A trapped particle with a non-parabolic dispersion

(a) A particle in three dimensions has the energy K + r², with ħ = 1 and K = 9p⁶ + 4p², where p is the size of its momentum. Enclose its lowest level with angular momentum ℓ = 1, written E₀.
(b) As in (a), with K = 9p⁶ + 9p².

Bounds are rounded outwards (lower ones down, upper ones up). Gaps and percentages come from the rounded numbers as printed.

(a) In momentum space the trap acts as the kinetic energy and K as the potential. Renaming p as r gives H = −∇² + V. Here V = 9r⁶ + 4r². Writing ψ = rYf(r), with Y a spherical harmonic, makes f a radial function in 5 dimensions, with ∇²f = f″ + 4f′/r and weight r⁴.

For real W(r), integrating ‖f′ + Wf‖² by parts gives H = A†A + U, with A = d/dr + W and U = V + div W − W², where div W = W′ + 4W/r (it is enough to treat f that vanish near r = 0). As A†A ≥ 0, E₀ ≥ inf U, and a number lies under U if the difference can be written with no negative term.

With W = ar, U = 9r⁶ + (4 − a²)r² + 5a, and inf U is largest near a = 3.89. For W = 4r,
  div W = 20 and W² = 16r²
  U = 9r⁶ − 12r² + 20
  U − 44/3 = 9r⁶ − 12r² + 16/3 = (r² − 2/3)²(9r² + 12) ≥ 0
so E₀ ≥ 44/3 > 14.66.

Upper bound. The mean energy of any trial state is at least E₀. The state f = e^(−ar²/2) has ⟨rⁿ⁺²⟩/⟨rⁿ⟩ = (n + 5)/(2a), and kinetic energy 5a/2. So ⟨H⟩ = 5a/2 + 2835/(8a³) + 10/a, which has a minimum near a = 4.77, and a = 5 gives E₀ ≤ 25/2 + 567/200 + 2 = 3467/200 < 17.34.

A more flexible state does better. Take f = (1 + 2r²)φ with φ = e^(−13r²/4), so that f′/φ = −13r³ − 5r/2. Averaging over the normalized φ², ⟨rⁿ⁺²⟩/⟨rⁿ⟩ = (n + 5)/13, so ⟨r²⟩ = 5/13, ⟨r⁴⟩ = 35/169, ⟨r⁶⟩ = 315/2197, ⟨r⁸⟩ = 3465/28561 and ⟨r¹⁰⟩ = 3465/28561. Then
  norm = ⟨4r⁴ + 4r² + 1⟩ = 140/169 + 20/13 + 1 = 569/169
  kinetic = ⟨169r⁶ + 65r⁴ + 25r²/4⟩ = 315/13 + 175/13 + 125/52 = 2085/52
  potential = ⟨36r¹⁰ + 36r⁸ + 25r⁶ + 16r⁴ + 4r²⟩ = 124740/28561 + 124740/28561 + 7875/2197 + 560/169 + 20/13 = 490435/28561
and E₀ ≤ (2085/52 + 490435/28561)/(569/169) < 17.01.

So 14.66 ≤ E₀ ≤ 17.01, a gap of 14% of the height above the bottom of the well. Numerically (uncertified) E₀ ≈ 16.932. On the same scale the lower bound misses it by 13%, and the upper bounds 17.34 and 17.01 by 2.4% and 0.46%.

(b) Here V = 9r⁶ + 9r².

With W = ar, U = 9r⁶ + (9 − a²)r² + 5a, and inf U is largest near a = 4.27. For W = 4r,
  div W = 20 and W² = 16r²
  U = 9r⁶ − 7r² + 20
  U − 88/5 = 9r⁶ − 7r² + 12/5 = 9r²(r² − 1/2)² + 9(r² − 37/72)² + 67/2880 ≥ 0
so E₀ ≥ 88/5 = 17.6.

With W = br² + a, U = 9r⁶ − b²r⁴ + (9 − 2ab)r² + 6br − a² + 4a/r, and inf U is largest near a = 1.11 and b = 4.22. For W = 21r²/5 + 28/25,
  div W = 126r/5 + 112/(25r) and W² = 441r⁴/25 + 1176r²/125 + 784/625
  U = 9r⁶ − 441r⁴/25 − 51r²/125 + 126r/5 − 784/625 + 112/(25r)
  r(U − 96/5) = 9r⁷ − 441r⁵/25 − 51r³/125 + 126r²/5 − 12784r/625 + 112/25 = (r − 1/2)²[r(r − 11/12)²(9r² + 51r/2 + 11319/400) + (10387/600)(r − 1)² + 1927r/96000 + 1337/6000] + (1/8)(r − 7/8)² + 209r/40000 + 43/64000 ≥ 0
so E₀ ≥ 96/5 = 19.2.

Upper bound. The state f = e^(−ar²/2) has ⟨rⁿ⁺²⟩/⟨rⁿ⟩ = (n + 5)/(2a), and kinetic energy 5a/2. So ⟨H⟩ = 5a/2 + 2835/(8a³) + 45/(2a), which has a minimum near a = 5.06, and a = 5 gives E₀ ≤ 25/2 + 567/200 + 9/2 = 3967/200 = 19.835.

A more flexible state does better. Take f = (1 + 7r²/3)φ with φ = e^(−7r²/2), so that f′/φ = −49r³/3 − 7r/3. Averaging over the normalized φ², ⟨rⁿ⁺²⟩/⟨rⁿ⟩ = (n + 5)/14, so ⟨r²⟩ = 5/14, ⟨r⁴⟩ = 5/28, ⟨r⁶⟩ = 45/392, ⟨r⁸⟩ = 495/5488 and ⟨r¹⁰⟩ = 6435/76832. Then
  norm = ⟨49r⁴/9 + 14r²/3 + 1⟩ = 35/36 + 5/3 + 1 = 131/36
  kinetic = ⟨2401r⁶/9 + 686r⁴/9 + 49r²/9⟩ = 245/8 + 245/18 + 35/18 = 3325/72
  potential = ⟨49r¹⁰ + 42r⁸ + 58r⁶ + 42r⁴ + 9r²⟩ = 6435/1568 + 1485/392 + 1305/196 + 15/2 + 45/14 = 39615/1568
and E₀ ≤ (3325/72 + 39615/1568)/(131/36) < 19.634.

So 19.200 ≤ E₀ ≤ 19.634, a gap of 2.2% of the height above the bottom of the well. Numerically (uncertified) E₀ ≈ 19.5847. On the same scale the lower bounds 17.600 and 19.200 miss it by 10% and 2.0%, and the upper bounds 19.835 and 19.634 by 1.3% and 0.25%.